Local energies of the Kitaev ladder in a field

Each cell n ∈ ℤ has two spins ½, with Pauli matrices (Xₙ, Yₙ, Zₙ) and (X′ₙ, Y′ₙ, Z′ₙ), and

H = Σₙ [−Z′ₙZₙ₊₁ − YₙY′ₙ₊₁ + XₙX′ₙ − 2 (Xₙ + X′ₙ)].

Bound the ground-state energy per cell, e, by Barta's inequality with Jastrow functions.

Bounds are rounded outwards (lower ones down, upper ones up), but a fraction's decimal after ≈ is rounded to the nearest. Gaps come from the printed bounds.

No pattern of turns by π about z, repeating every one or two cells, makes all off-diagonal elements negative. So replace each by minus its size, which gives an energy e′ ≤ e. The gaps below include e − e′. The ground state is then nonnegative, so for any ψ > 0, e′ is an average of the local energy Hψ/ψ per cell over configurations, and at least its minimum. A pattern lists the sites in the order 1, 1′, 2, … and repeats.

For ψ = 1 the local energy is −7 on ↑↑, −5 on ↑↓, −6 on ↑↑↑↓ and −19/3 on ↑↑↑↑↑↓, and a search of all patterns finds nothing lower than −7.

For ψ = Πₙ u^((1/2) Z′ₙZₙ₊₁), lowering Zₙ and lowering Z′ₙ₊₁ multiplies ψ by u^(−Z′ₙ₋₁ − Zₙ₊₂); lowering Zₙ and raising Z′ₙ₊₁, by u^(−Z′ₙ₋₁ + Zₙ₊₂); lowering Zₙ and lowering Z′ₙ, by u^(−Z′ₙ₋₁ − Zₙ₊₁); lowering Zₙ and raising Z′ₙ, by u^(−Z′ₙ₋₁ + Zₙ₊₁); lowering Zₙ, by u^(−Z′ₙ₋₁); lowering Z′ₙ, by u^(−Zₙ₊₁) (with the values before the move).

pattern | local energy | at u = 9/8
↑↑ | −1 − 2u⁻² − 4u⁻¹ | −6.1358
↑↓ | 1 − 4u − 2u² | −6.0313
↑↑↑↓ | −1 − 0.5(u⁻² + u²) − 2(u⁻¹ + u) | −6.0557
↑↑↑↑↑↓ | −5/3 − (2/3)u⁻² − (8/3)u⁻¹ − (4/3)u | −6.0638

Each piece of the local energy depends on at most six consecutive spins, so a configuration is a path through overlapping words, and the lowest is a cycle. The table shows a few, including the lowest from a search of them all, the pattern ↑↑, so e ≥ −497/81 ≈ −6.1358.

A matrix-product state of bond dimension 32 gives e ≤ −3.415. Each row below optimizes one factor for every product of z components of its type and of even degree. Distances count places in the order above. The factors printed above were simplified, so a row of the same type can do better. A gap is the distance to −3.415 as a fraction of |e| ≈ 3.415.

products | factors | e ≥ | gap | some lowest patterns | time
pairs, distance ≤ 1 | 2 | −6.093 | 78% | ↑↑, ↓↑, ↑↓↓↑ | 0.01 s
pairs, distance ≤ 2 | 4 | −6.093 | 78% | ↑↑, ↓↑, ↑↑↓↓ | 0.01 s
pairs, distance ≤ 3 | 6 | −6.093 | 78% | ↑↑, ↓↑, ↑↑↓↓ | 0.03 s
pairs, distance ≤ 4 | 8 | −6.093 | 78% | ↑↑, ↓↑, ↑↑↓↓ | 0.08 s
pairs, distance ≤ 5 | 10 | −6.093 | 78% | ↑↑, ↓↑, ↑↑↓↓ | 0.4 s
degree ≤ 4, distance ≤ 3 | 8 | −6.078 | 78% | ↑↑, ↓↑, ↑↑↓↑ | 0.05 s
degree ≤ 4, distance ≤ 4 | 16 | −6.078 | 78% | ↑↑, ↓↑, ↑↑↓↑ | 0.2 s

So local energies and that state give −6.078 ≤ e ≤ −3.415. The lower bound comes from the optimized factors of the row “degree ≤ 4, distance ≤ 3”, by a separate certificate that is not printed. For comparison, locally translation-invariant density matrices on seven spins give e ≥ −3.431 (0.5 s), a gap of 0.016, which is 166 times narrower than the 2.663 of local energies. Altogether, with those density matrices, −3.431 ≤ e ≤ −3.415.